Frustrating spins 1/2 on an 11-site fragment of the face-centred cubic lattice

All 11 sites have spin s = 1/2. H = Σ J Sᵢ·Sⱼ over 19 bonds:
J = 2 on 1–4, 2–6, 3–7, 4–7, 5–7, 6–7, 7–8, 7–9, 7–10, 7–11
J = −1 on 1–2, 3–5, 3–8, 5–10, 8–10
J = x on 4–6, 4–9, 6–11, 9–11
As x rises from 0, bound the first point x* at which the ground state's total spin changes.

Bounds are rounded outwards (lower ones down, upper ones up), and the intercepts and slopes of the states' lines are rounded up. Percentages come from the printed bounds.

Write H = A + xB. For x ≤ 0, Lieb–Mattis applies to the sublattices {1,2,7} and {3,4,5,6,8,9,10,11}, of spins 3×1/2 = 3/2 and 8×1/2 = 4, so S = 5/2. Let E be the lowest energy with S = 5/2, and F that of the other 5 sectors. Certified diagonalization (<0.1 s) gives, at x = 0:
S | multiplets | energy ≥ | slope ⟨B⟩ ≤
1/2 | 132 | −6.508 | 0.222
3/2 | 165 | −7.456 | −0.627
5/2 | 110 | −8.426 | 0.643
7/2 | 44 | −7.009 | 0.871
9/2 | 10 | −5.287 | 1.000
11/2 | 1 | 3.749 | 1.001

Split B into solvable pieces, with S(…) summing spins:
  S(4,11)·S(6,9) ≥ −1×(1 + 1) = −2
So B ≥ −2. By Weyl, F ≥ −7.456 − 2x while E's state at x = 0 gives E ≤ −8.425 + 0.643x, so x* ≥ 0.969/2.643 ≥ 0.366.

E and F are concave, so they lie above their chords and below their states' lines ⟨A⟩ + x⟨B⟩. The spin holds while one of E's lines is under F's chords, and has changed once one of F's lines is under E's chords. A coarse scan first finds the spin changed at x = 1, so start there.
x = 1: E ≥ −7.997 with line −8.078 + 0.083x, and F ≥ −8.254 (S = 3/2) with line −7.296 − 0.956x.
  −8.078 + 0.083x minus F's chord is −0.622 at 0 and 0.259 at 1, so x* ≥ 1×0.622/0.881 ≥ 0.70.
  −7.296 − 0.956x minus E's chord is 1.13 at 0 and −0.255 at 1, so x* ≤ 1×1.13/1.385 ≤ 0.82.
x = 0.75: E ≥ −8.049 with line −8.282 + 0.314x, and F ≥ −8.024 (S = 3/2) with line −7.362 − 0.882x.
  [0, 0.75] is safe: at worst, at 0.75, −8.046 < −8.024.
  −8.282 + 0.314x minus F's chord is −0.0225 at 0.75 and 0.286 at 1, so x* ≥ 0.75 + 0.25×0.0225/0.3085 ≥ 0.7682.
  −7.362 − 0.882x minus E's chord is 0.0255 at 0.75 and −0.247 at 1, so x* ≤ 0.75 + 0.25×0.0255/0.2725 ≤ 0.7734.
x = 0.775: E ≥ −8.0406 with line −8.2688 + 0.2948x, and F ≥ −8.046 (S = 3/2) with line −7.3562 − 0.8898x.
  −8.2688 + 0.2948x minus F's chord is −0.0237 at 0.75 and 0.00567 at 0.775, so x* ≥ 0.75 + 0.025×0.0237/0.02937 ≥ 0.7701.
  −7.3562 − 0.8898x minus E's chord is 0.02545 at 0.75 and −0.005195 at 0.775, so x* ≤ 0.75 + 0.025×0.02545/0.030645 ≤ 0.7708.

So 0.7701 ≤ x* ≤ 0.7708. The width is 0.091% of the lower end, and Weyl's bound reached 48% of that end. To first order in x, S = 3/2 would cross at (−7.456 + 8.426)/(0.643 + 0.627) ≈ 0.764. Classical spins start to cant near 0.578. Further diagonalization finds a ground state with S = 3/2 at x = 0.773, 1, 1.5, 2 and 3; S = 5/2 at x = 5 and 10.